Thermal correlation of the spin-½ Heisenberg antiferromagnet in a field on the square lattice with two types of bond at T = 12

The infinite square lattice has sites A and B in each cell (x,y). With a bare letter meaning cell 0, the bonds of type 1 are the translates of A–B, A–B(−1,0) and A–B(0,−1); those of type 2 are the translates of A–B(−1,−1). Each site has Pauli matrices σ = (X, Y, Z), and H is the sum of σᵢ·σⱼ over bonds of type 1, 2 σᵢ·σⱼ over bonds of type 2 and −Zᵢ over sites. Bound ⟨Z₁Z₂⟩, where spin 1 is on A and spin 2 is on B(−1,−1), in any equilibrium state at temperature T = 12 that has all of H's symmetries.

Bounds are rounded outwards (lower ones down, upper ones up), unless marked "about". Gaps come from the printed numbers.

In equilibrium no local operator a can lower the free energy, which gives the energy–entropy balance ⟨a†[H,a]⟩/T ≥ ⟨a†a⟩ ln(⟨a†a⟩/⟨aa†⟩). The right side is convex, and so at least its tangent (1 + t)⟨a†a⟩ − c⟨aa†⟩ whenever c ≥ eᵗ.

Number the nearby sites 3 = B, 4 = B(−1,0), 5 = B(0,−1), 6 = A(−1,−1), 7 = A(0,−1), 8 = A(−1,0). Then [H, X₁] = −2iZ₁Y₃ + 2iY₁Z₃ − 2iZ₁Y₄ + 2iY₁Z₄ − 2iZ₁Y₅ + 2iY₁Z₅ − 4iZ₁Y₂ + 4iY₁Z₂ − 2iY₁ and [H, Z₁] = −2iY₁X₃ + 2iX₁Y₃ − 2iY₁X₄ + 2iX₁Y₄ − 2iY₁X₅ + 2iX₁Y₅ − 4iY₁X₂ + 4iX₁Y₂, and so on. Symmetry, with complex conjugation, reduces the averages needed below to m₁ = ⟨Z₁Z₂⟩, m₂ = ⟨X₁X₂⟩, m₃ = ⟨X₁X₃⟩, m₄ = ⟨Z₁Z₃⟩, m₅ = ⟨X₁X₄⟩, m₆ = ⟨Z₁Z₄⟩, m₇ = ⟨X₂X₃⟩, m₈ = ⟨X₂X₄⟩, m₉ = ⟨Z₂Z₃⟩, m₁₀ = ⟨Z₂Z₄⟩ and m₁₁ = ⟨Z₁⟩. Each inequality is scaled to whole numbers.

For a lower bound:
a = X₂ + X₁ + iY₁Z₂ + iZ₁Y₂ has ⟨a†a⟩ = 4 − 4m₁ + 8m₂, ⟨aa†⟩ = 4 + 4m₁ and ⟨a†[H,a]⟩ = −16m₃ − 8m₄ − 32m₅ − 16m₆ − 16m₇ − 32m₈ + 8m₉ + 16m₁₀, and with t = 3/2, c = 9/2 gives 12 + 42m₁ − 30m₂ − 2m₃ − m₄ − 4m₅ − 2m₆ − 2m₇ − 4m₈ + m₉ + 2m₁₀ ≥ 0.
a = X₂ − X₁ − iY₁Z₂ + iZ₁Y₂ has ⟨a†a⟩ = 4 − 4m₁ − 8m₂, ⟨aa†⟩ = 4 + 4m₁ and ⟨a†[H,a]⟩ = 32 − 32m₁ − 64m₂ − 16m₃ − 8m₄ − 32m₅ − 16m₆ + 16m₇ + 32m₈ + 8m₉ + 16m₁₀, and with t = 3/2, c = 9/2 gives 16 + 38m₁ + 22m₂ − 2m₃ − m₄ − 4m₅ − 2m₆ + 2m₇ + 4m₈ + m₉ + 2m₁₀ ≥ 0.
Added with weights 3, 4, these make 100 + 278m₁ − 2m₂ − 14m₃ − 7m₄ − 28m₅ − 14m₆ + 2m₇ + 4m₈ + 7m₉ + 14m₁₀ ≥ 0. As no m exceeds 1 in size, m₁ ≥ −96/139, about −0.691.

For an upper bound:
a = X₂ − X₁ + iY₁Z₂ − iZ₁Y₂ has ⟨a†a⟩ = 4 + 4m₁, ⟨aa†⟩ = 4 − 4m₁ − 8m₂ and ⟨a†[H,a]⟩ = −32 − 32m₁ − 16m₃ − 8m₄ − 32m₅ − 16m₆ − 8m₉ − 16m₁₀ + 16m₁₁, and with t = 1/2, c = 5/3 gives −3 − 23m₁ − 20m₂ − 2m₃ − m₄ − 4m₅ − 2m₆ − m₉ − 2m₁₀ + 2m₁₁ ≥ 0.
a = X₂ + X₁ − iY₁Z₂ − iZ₁Y₂ has ⟨a†a⟩ = 4 + 4m₁, ⟨aa†⟩ = 4 − 4m₁ + 8m₂ and ⟨a†[H,a]⟩ = −16m₃ − 8m₄ − 32m₅ − 16m₆ − 8m₉ − 16m₁₀ + 16m₁₁, and with t = 3/2, c = 9/2 gives 12 − 42m₁ + 54m₂ − 2m₃ − m₄ − 4m₅ − 2m₆ − m₉ − 2m₁₀ + 2m₁₁ ≥ 0.
The positive operator (1 + Z₂Z₄)(1 + Z₁Z₄) gives 1 + m₁ + m₆ + m₁₀ ≥ 0.
The positive operator (1 − Z₃)(1 − Z₁) gives 1 + m₄ − 2m₁₁ ≥ 0.
Added with weights 8, 3, 22, 11, these make 45 − 288m₁ + 2m₂ − 22m₃ − 44m₅ − 11m₉ ≥ 0. As no m exceeds 1 in size, m₁ ≤ 31/72, about 0.431.

Imposing this for every a on k connected sites, at 12 equally spaced t up to ±0.6875, with stationarity and positive density matrices on k + 1 sites, is a semidefinite program. Gaps are relative to the size of the last interval's midpoint, −0.183.
k | shapes of k sites | unknown averages | m₁ ≥ | m₁ ≤ | gap | time
1 | 1 | 7 | −1.000 | 1.000 | 1093% | 0.09 s
2 | 3 | 28 | −0.457 | 0.004 | 252% | 0.5 s
3 | 4 | 239 | −0.310 | −0.055 | 139% | 16 s

At k = 3, the range is [−1.000, 1.000] without the balance inequalities, [−0.859, −0.004] with only the negative t, [−0.310, −0.049] with only the positive t, and [−0.329, −0.053] with four t up to ±0.5625. Leaving out stationarity changes neither end by as much as 0.001. At other temperatures, with the t spaced to suit, it is [−0.048, −0.037] at T = 48, [−0.112, −0.062] at T = 24, [−0.737, 0.063] at T = 6 and [−0.941, 0.188] at T = 3.